Ranking 4 shapes of H₆⁵⁺

Shape I: Sites 1–6 are fixed at (0,0,1), (1,1,2), (1,3,0), (2,2,1), (3,3,2) and (4,4,1), in units of 1.6/√3.
Shape II: Sites 1–6 are fixed at (0,1,3), (1,0,2), (2,1,1), (3,0,0), (3,2,2) and (4,3,1), in units of 1.6/√3.
Shape III: Sites 1–6 are fixed at (0,1,3), (1,0,2), (1,2,0), (2,1,1), (3,2,2) and (4,3,1), in units of 1.6/√3.
Shape IV: Sites 1–6 are fixed at (0,2,2), (1,1,1), (2,0,2), (2,2,0), (3,3,1) and (4,4,0), in units of 1.6/√3.
Each site holds a proton. An electron in ℝ³ has H = −½Δ − Σ Zᵢ/rᵢ in atomic units, Zᵢ being the 6 charges and rᵢ its distances to them. How do I, II, III and IV rank by the ground energy E, and by E + U with the nuclear repulsion U?

Bounds are rounded outwards (lower ones down, upper ones up). Differences and the percentage come from the printed bounds.

First, each one's point group, its repulsion, and the upper bound from an atomic orbital exp(−Zᵢrᵢ) on the best site:
I (Cs): U = 5/1.6 + 5/√(20.48/3) + 2/√(28.16/3) + 2/√(48.64/3) + 1/√(81.92/3) is in [6.379521, 6.379522]. Site 4 feels the potential 3/1.6 + 2/2.61 ≈ 2.64, and gives E ≤ −2.92.
II (C₁): U = 5/1.6 + 5/√(20.48/3) + 2/√(28.16/3) + 2/√(48.64/3) + 1/√20.48 is in [6.409125, 6.409126]. Site 3 feels the potential 3/1.6 + 2/2.61 ≈ 2.64, and gives E ≤ −2.92.
III (C₁): U = 5/1.6 + 5/√(20.48/3) + 3/√(28.16/3) + 1/√(48.64/3) + 1/√20.48 is in [6.487171, 6.487172]. Site 4 is as in I.
IV (Cs): U = 5/1.6 + 5/√(20.48/3) + 2/√(28.16/3) + 1/√(48.64/3) + 2/√20.48 is in [6.381746, 6.381747]. Site 2 feels the potential 3/1.6 + 1/2.61 + 1/4.03 ≈ 2.51, and gives E ≤ −2.79.

By Lieb's monotonicity theorem, E can't fall if none of the 15 distances shrinks.
E(III) ≤ E(I): going from one to the other stretches R₁₅ from 3.06 to 4.03 and R₁₆ from 4.53 to 5.23.
E(III) ≤ E(II): sending III's sites 1–6 to II's 1, 2, 4, 3, 5, 6 stretches R₁₃ from 3.06 to 4.03.

Write E = −k²/2. Relative to −½Δ + k²/2, each k/rᵢ has the eigenvalue 1/n on the nth shell of Sturmians (hydrogen orbitals with exponent k) about its site. Raising these to 1/(N+1) past shell N can only strengthen the attraction, and dropping them only weaken it, so finite matrices enclose E (Birman–Schwinger). The table has these enclosures, and how many of the 6 pairs they order.
N | I | II | III | IV | by E | by E+U | time
2 | [−3.91, −1.99] | [−3.92, −2.00] | [−3.92, −2.02] | [−3.91, −1.99] | 0 | 0 | 0.2 s
4 | [−3.22, −2.88] | [−3.22, −2.91] | [−3.24, −2.95] | [−3.20, −2.86] | 0 | 0 | 0.2 s
6 | [−3.158, −3.103] | [−3.171, −3.122] | [−3.194, −3.148] | [−3.135, −3.067] | 1 | 2 | 0.6 s
8 | [−3.148, −3.128] | [−3.162, −3.143] | [−3.185, −3.167] | [−3.125, −3.102] | 5 | 4 | 3.0 s

N = 8 leaves open I/II in E, and I/II, II/IV in E + U. The ground state is invariant under its point group, and the same shells give a floor ρ under the second invariant level. So an invariant Gaussian trial function with variance σ² has Temple's E ≥ ⟨H⟩ − σ²/(ρ − ⟨H⟩).
I: 390 functions (27 s) give E ≤ ⟨H⟩ ≤ −3.1412589 and σ² ≤ 4.13×10⁻⁵; with ρ = −2.37, E(I) ≥ −3.1412589 − 4.13×10⁻⁵/0.7712589 ≥ −3.141313.
II: 678 functions (32 s) give E ≤ ⟨H⟩ ≤ −3.1552073 and σ² ≤ 4.07×10⁻⁵; with ρ = −2.61, E(II) ≥ −3.1552073 − 4.07×10⁻⁵/0.5452073 ≥ −3.155282.
IV: 441 functions (24 s) give E ≤ ⟨H⟩ ≤ −3.1170128 and σ² ≤ 3.74×10⁻⁵; with ρ = −2.68, E(IV) ≥ −3.1170128 − 3.74×10⁻⁵/0.4370128 ≥ −3.117099.

With the best bounds above, the differences in E are II − III in [0.011, 0.030], I − II in [0.01389, 0.01403] and IV − I in [0.02415, 0.02431]. So III < II < I < IV. The widest enclosure is 36% of the least difference between III and IV, 0.049901. Despite a smaller U, I binds the electron better than IV. The differences in E + U are II − I in [0.01557, 0.01572], IV − II in [0.01072, 0.01090] and III − IV in [0.037, 0.056]. So I < II < IV < III. II beats IV although its nuclei repel more.